Rydberg blockade on a ring of 8, at detuning Δ = 0

8 atoms are numbered around a ring, and neighbours are blockaded. No such pair may be doubly excited. In units of half the Rabi frequency, H = −Σ σˣᵢ − Δk on the allowed configurations, where k counts excited atoms and Δ = 0. Bound the lowest energy E₀.

Bounds, including those on Hψ/ψ, ⟨k⟩ and the cliques' levels, are rounded outwards (lower ones down, upper ones up). Widths come from the printed bounds.

Keeping the blockade only inside the cliques {1,8}, {2,3}, {4,5}, {6,7} enlarges the space, which can only lower the energy. Each clique is then a superatom whose drive grows as √size, with lowest level −√2 > −1.415, so E₀ ≥ −4×1.415 = −5.66.

Off-diagonal elements are ≤ 0, so E₀ ≥ min Hψ/ψ for any ψ > 0 (Barta). The N(k) configurations with k excitations leave at most F(k) atoms free to be excited. Take ψ = 0.71ᵏ. Then Hψ/ψ (last column) is lowest for an excited set that leaves the most free:
k | N | such a set | its free atoms | F | −k/0.71 − 0.71F ≥
0 | 1 | {} | {1…8} | 8 | −5.68
1 | 8 | {1} | {3…7} | 5 | −4.96
2 | 20 | {1,3} | {5,6,7} | 3 | −4.95
3 | 16 | {1,3,5} | {7} | 1 | −4.94
4 | 2 | {1,3,5,7} | {} | 0 | −5.64
So this ψ gives E₀ ≥ −5.68. From above, ψ = 0.65ᵏ weights the rows by N×0.4225ᵏ ≈ 1, 3.38, 3.57, 1.21, 0.0637. The unrounded weights give ⟨k⟩ ≥ 1.561, so E₀ ≤ −(2/0.65)⟨k⟩ ≤ −4.80.

Now let ψ be any function of k. Barta gives E₀ ≥ −5.04 if every ratio r(k) = ψ(k+1)/ψ(k) has F(k)r(k) ≤ 5.04 − k/r(k−1). Rounding each down:
  r(0) = 5.04/8 → 0.63
  r(1) = (5.04 − 1/0.63)/5 → 0.69
  r(2) = (5.04 − 2/0.69)/3 → 0.713
  r(3) = (5.04 − 3/0.713)/1 → 0.832
and finally 5.04 − 4/0.832 ≈ 0.23 ≥ 0. This is a tridiagonal eigenproblem with squared off-diagonals (k+1)F(k) = 8, 10, 9, 4. Rayleigh's upper bound replaces F(k) by its mean (k+1)N(k+1)/N(k), giving 8, 2²×20/8 ≈ 10.0, 3²×16/20 ≈ 7.20, 4²×2/16 ≈ 2.00.

Barta's and Rayleigh's bounds, each optimized separately, with parameters counted after symmetry and widths relative to the 4.8309 that driving provably gains:
  ψ(k), from the two tridiagonal eigenvalues (4 parameters): [−5.0310, −4.8123], 4.5%
  × a factor per free atom (5 parameters): [−4.8819, −4.8289], 1.1%
  eigenvector (all 47 configurations): [−4.8310, −4.8309]

Eigenvectors also give E₀ ≥ −4.4571 at Δ = −0.25 and −5.246 at 0.25. By concavity in Δ, the ground state's ⟨k⟩ lies between 4(4.8309 − 4.4571) = 1.4952 and 4(5.246 − 4.8309) = 1.6604.